SU(2) electrons at fillings 1/5, 4/5 and 4/3 of the n = 2 Landau level, in a square quantum well

Electrons with two degenerate flavours on the infinite plane are confined to the n = 2 Landau level, with ν particles per flux quantum. Lengths are in magnetic lengths ℓ, and energies in e²/ℓ. The heights z and z′ are averaged over the lowest subband of a well of width 6, with density ∝ sin²(πz/6). The pair potential is v(r) = ⟨1/√(r² + (z − z′)²)⟩, with transform v̂(k) = (2π/k)⟨exp(−k|z − z′|)⟩. The level's form factor is F = 1 − x + (1/8)x², with x = k². We bound ε, the least interaction energy per particle less the uniform mean field, over all flavour states, in this projected model.

Bounds are rounded outwards: lower ones and their terms down, and upper ones (the trial states' energies) up. Gaps and percentages come from the printed numbers.

The guiding centres Rⱼ have a structure factor s = ⟨|Σⱼ exp(ik·Rⱼ)|²⟩/N ≥ 0, averaged over angles and without the mean density's peak. Write x = k² and [f] = ∫s f exp(−x/2) dx. A particle has on average aₘ = 2ν − 2(−1)ᵐ + [Lₘ] ≥ 0 partners of relative angular momentum m, with Laguerre's Lₘ(x). Swapping a pair's flavours gives −(−1)ᵐ, so the SU(2) generators' structure factor, also nonnegative, has moments [Lₘ]′ = 3 − (3/2)aₘ for even m and −3 + (1/2)aₘ for odd m. Pairs of holes can't be negative in number either, so aₘ ≥ 12 − 12/ν for odd m and 4 − 4/ν for even m. With U = (1 − x + (1/8)x²)² v̂/(4π), ε = ε₀ + [U]/2, where ε₀ = −½∫U exp(−x/2) dx = −0.21490, rounded down. Since s ≥ 0, any W ≤ U has [W] ≤ [U], and any Y ≥ 0 has [Y] ≥ 0. A certificate is a W whose moment the constraints bound from below. Interval arithmetic proves each inequality for all x > 0.

ν = 1/5.
W = 0.022525L₀ + 0.00994L₂ + 0.00868L₃ + 0.01495L₄ + 0.00654L₅ + 0.00239L₆ + 0.00066L₇ = 0.065685 − 0.15738x + 0.24079x²/2 − 0.20478x³/6 + 0.1066x⁴/24 − 0.03474x⁵/120 + 0.00701x⁶/720 − 0.00066x⁷/5040 ≤ U
Y = 0.00001L₀ ≥ 0

x | 0.5 | 1.3 | 1.9 | 4.7 | 6.6 | 10.6 | 15
U | 0.09850 | 0.00125 | 0.02298 | 0.04383 | 0.00087 | 0.4513 | 3.249
W | 0.01310 | 0.00123 | 0.01835 | 0.04380 | −0.00512 | 0.4509 | 3.151
Y | 0.00001 | 0.00001 | 0.00001 | 0.00001 | 0.00001 | 0.00001 | 0.00001

So [W] − [Y]′ = 0.06782 − 0.13137ν + 0.02254a₀ + 0.00994a₂ + 0.00868a₃ + 0.01495a₄ + 0.00654a₅ + 0.00239a₆ + 0.00066a₇, and ε ≥ −0.21490 + 0.02077 = −0.19413.

ν = 4/5.
W = 0.00571L₀ + 0.00371L₂ + 0.00551L₄ + 0.00062L₅ = 0.01555 − 0.03256x + 0.04297x²/2 − 0.02824x³/6 + 0.00861x⁴/24 − 0.00062x⁵/120 ≤ U

x | 0.5 | 1.2 | 2.5 | 4 | 7 | 9.5 | 15 | 26.5
U | 0.09850 | 0.00007 | 0.04607 | 0.05786 | 0.00053 | 0.1965 | 3.249 | 36.11
W | 0.00408 | 0.00001 | 0.00840 | 0.01439 | 0.00053 | 0.1321 | 2.715 | 36.05

So [W] = 0.02862 − 0.0311ν + 0.00571a₀ + 0.00371a₂ + 0.00551a₄ + 0.00062a₅, and ε ≥ −0.21490 + 0.00187 = −0.21303.

ν = 4/3.
W = 0.006795L₀ + 0.00434L₂ + 0.00649L₄ + 0.00102L₅ = 0.018645 − 0.03974x + 0.05348x²/2 − 0.03616x³/6 + 0.01159x⁴/24 − 0.00102x⁵/120 ≤ U
Y = 0.00001L₀ ≥ 0

x | 0.5 | 1.2 | 2.5 | 4 | 7.2 | 9.5 | 19.9
U | 0.09850 | 0.00007 | 0.04607 | 0.05786 | 0.00260 | 0.1965 | 11.56
W | 0.00474 | 0.00003 | 0.01029 | 0.01674 | 0.00259 | 0.1630 | 11.53
Y | 0.00001 | 0.00001 | 0.00001 | 0.00001 | 0.00001 | 0.00001 | 0.00001

So [W] − [Y]′ = 0.00416 + 0.00681(a₀ − 1) + 0.00434(a₂ − 1) + 0.00649(a₄ − 1) + 0.00102(a₅ − 3), and ε ≥ −0.21490 + 0.00208 = −0.21282.

Upper bounds come from Hartree–Fock states with full flavours and one partly filled. Uniform occupation f of a flavour gives its particles fε₀.

State | ν = 1/5 | ν = 4/5 | ν = 4/3
uniform occupation | −0.0429 | −0.1719 | −0.1790
stripes | −0.1650 (period 6.4) | −0.2024 (period 6.4) | −0.2062 (period 6.2)
triangular Wigner crystal | −0.1799 | −0.2061 (of holes) | −0.2056
triangular crystal of 2-particle bubbles | −0.1736 | −0.2045 (of holes) | −0.2080
triangular crystal of 3-particle bubbles | −0.1426 | −0.1968 (of holes) | −0.2071
triangular crystal of 4-particle bubbles | – | – | −0.2035

Optimized lower bounds follow, first from the pair constraints up to a given m, and last with one group of them left out.

Constraints | ν = 1/5 | ν = 4/5 | ν = 4/3 | Time
s ≥ 0 alone | −0.2149 | −0.2149 | −0.2149 | –
m ≤ 1 | −0.2149 | −0.2149 | −0.2149 | 0.2 s
m ≤ 3 | −0.2149 | −0.2149 | −0.2149 | 0.2 s
m ≤ 5 | −0.1974 | −0.2131 | −0.2129 | 0.1 s
m ≤ 7 | −0.1941 | −0.2128 | −0.2129 | 0.1 s
m ≤ 11 | −0.1939 | −0.2128 | −0.2128 | 0.2 s
m ≤ 15 | −0.1939 | −0.2128 | −0.2128 | 0.4 s
m ≤ 19 | −0.1938 | −0.2128 | −0.2128 | 0.5 s
m ≤ 19 without aₘ ≥ 0 | −0.2149 | −0.2149 | −0.2128 | –
m ≤ 19 without the flavour channel | −0.1938 | −0.2128 | −0.2128 | –
m ≤ 19 without hole pairs | – | – | −0.2149 | –

With gaps relative to the best trial energy:
At ν = 1/5, −0.1938 ≤ ε ≤ −0.1799 (7.7%); at maximal polarization, the pair constraints of the one partly filled flavour give ε ≥ −0.1937.
At ν = 4/5, −0.2128 ≤ ε ≤ −0.2061 (3.3%); at maximal polarization, the pair constraints of the one partly filled flavour give ε ≥ −0.2096.
At ν = 4/3, −0.2128 ≤ ε ≤ −0.2080 (2.3%); at maximal polarization, the pair constraints of the one partly filled flavour give ε ≥ −0.2117.

The first amplitudes at the relaxations' optima are uncertified, and 0 means under 0.0005.

m | 0 | 1 | 2 | 3 | 4 | 5 | 6 | 7
pseudopotential Vₘ | 0.363 | 0.306 | 0.289 | 0.264 | 0.251 | 0.225 | 0.205 | 0.190
ν = 1/5: aₘ with pair constraints | 0 | 0.17 | 0 | 0 | 0 | 0 | 0 | 0
in the best trial state | 0 | 0.01 | 0 | 0.17 | 0 | 0.71 | 0 | 1.39
ν = 4/5: aₘ with pair constraints | 0 | 3.22 | 0 | 2.93 | 0 | 0.79 | 4.23 | 0
in the best trial state | 0 | 3.00 | 0 | 3.04 | 0 | 3.18 | 0 | 3.35
ν = 4/3: aₘ with pair constraints | 1.00 | 4.37 | 1.00 | 3.98 | 1.00 | 3.00 | 2.79 | 3.99